One electron on the bare nuclei of C₂H₇NS (SMILES CNCS)

The 11 nuclei of C₂H₇NS are fixed by this idealized Z-matrix, in bohr and degrees:
C1
N2 C1 2.75
C3 N2 2.75 C1 111
S4 C3 3.4 N2 110 C1 180
H5 C1 2.05 N2 112 C3 −60
H6 C1 2.05 N2 109 C3 180
H7 C1 2.05 N2 111 C3 60
H8 N2 1.9 C1 110 H5 60
H9 C3 2.05 N2 111 C1 −60
H10 C3 2.05 N2 111 C1 60
H11 S4 2.55 C3 96 N2 −60
One nonrelativistic electron in ℝ³ has H = −½Δ − Σ Zᵢ/rᵢ in atomic units. We enclose the deepest levels of this ion, C₂H₇NS⁴¹⁺.

Bounds are rounded outwards (lower ones down, upper ones up). Percentages come from the printed numbers.

Near a nucleus Z, the other 10 attract by Φ + U₁ + U₂ + …, where the multipole Uₗ has the angular mean square (Mₗrˡ)²/(2l+1), so M₁ is the field. Its 1s level should be near e = −Z²/2 − Φ. Distances are shown rounded, but all sums use them unrounded.
S4: Φ = 6/7.56 + 7/5.05 + 6/3.4 + 1/8.22 + 1/8.98 + 1/8.19 + 1/5.28 + 2×1/4.49 + 1/2.55 ≈ 5.326, so e ≈ −133.326. The fields, 0.52 from C3, 0.27 from N2, 0.15 from H11, 0.10 from C1 and 6 more, combine to M₁ = 1.04; M₂ = 0.200 and M₃ = 0.060.

Cutting space into disjoint balls and their exterior, with Neumann conditions, lowers every level. For a nucleus alone in a ball of radius d, the slopes of hydrogen's regular s and p solutions at Zd give floors, in units of Z²: S (d = 1) has its first two levels above −0.501×256 and −0.126×256; N (d = 0.7) has no level under −0.508×49; C (d = 0.7) has no level under −0.522×36; H (d = 0.6) has no level under −2.557. In S4's ball the others attract by at most Σ Z/(distance − 1) ≈ 6/6.56 + 7/4.05 + 6/2.4 + 1/7.22 + 1/7.98 + 1/7.19 + 1/4.28 + 2×1/3.49 + 1/1.55, which rounds up to 7.0. The exterior's potential is harmonic, so it is lowest on some ball's surface. For each ball, here are that attraction, the floors under its first two levels, and the floor under the potential on its surface.
ball | others | first | second | surface
C1 | 10.5 | −29.3 | – | −19.1
N2 | 12.2 | −37.1 | – | −22.2
C3 | 13.7 | −32.5 | – | −22.3
S4 | 7.0 | −135.3 | −39.3 | −23.0
H8 (the worst H) | 14.0 | −16.6 | – | −15.7
So at most one level lies under ρ = −39.3, set by S4's second level, and the ground energy is at least −135.3, against −882 for the united atom. The balls tried give no ρ a full hartree above the 1s levels of C and N, so those aren't enclosed.

With that count, Temple's lower bound lies about σ²/(−39.3 − e) under the energy of a trial function with variance σ². A plain 1s has σ² ≈ M₁²/Z² + 9M₂²/2Z⁴ + 45M₃²/Z⁶. The factor 1 + Σ Uₗ(1/(lZ²) + r/((l+1)Z)), over l ≤ L, cancels those multipoles and gains about 9M₁²/4Z⁴ + 15M₂²/2Z⁶ + 525M₃²/8Z⁸.
S4: σ² ≈ 1.04²/256 + 0.200²/14564 + 0.060²/372827 ≈ 0.0042, and with every remainder bounded it is at most 0.0042, costing 0.0042/94.0 = 4.5×10⁻⁵. Polarizing gains 3.7×10⁻⁵ + 1.8×10⁻⁸ + 5.5×10⁻¹¹, and leaves σ² ≤ 3.0×10⁻⁶, 2.1×10⁻⁸, 9.9×10⁻⁹ for L = 1, 2, 3.

Temple's and Ritz's bounds take 0.1 s of interval arithmetic. The table has the level's enclosure without polarization, its widths before rounding as L grows, and the best enclosure.
level | near | L=0 | widths at L=1, 2, 3 | best | width/Φ
1 | S4 | [−133.325677, −133.325631] | 3×10⁻⁸, 2×10⁻¹⁰, 1×10⁻¹⁰ | [−133.325668142, −133.325668141] | 2×10⁻⁸%

To more digits S4's e is in [−133.3256313, −133.3256312], so level 1 lies between 3.68×10⁻⁵ and 3.70×10⁻⁵ below it. The balls' −135.3 was 1.5% too low.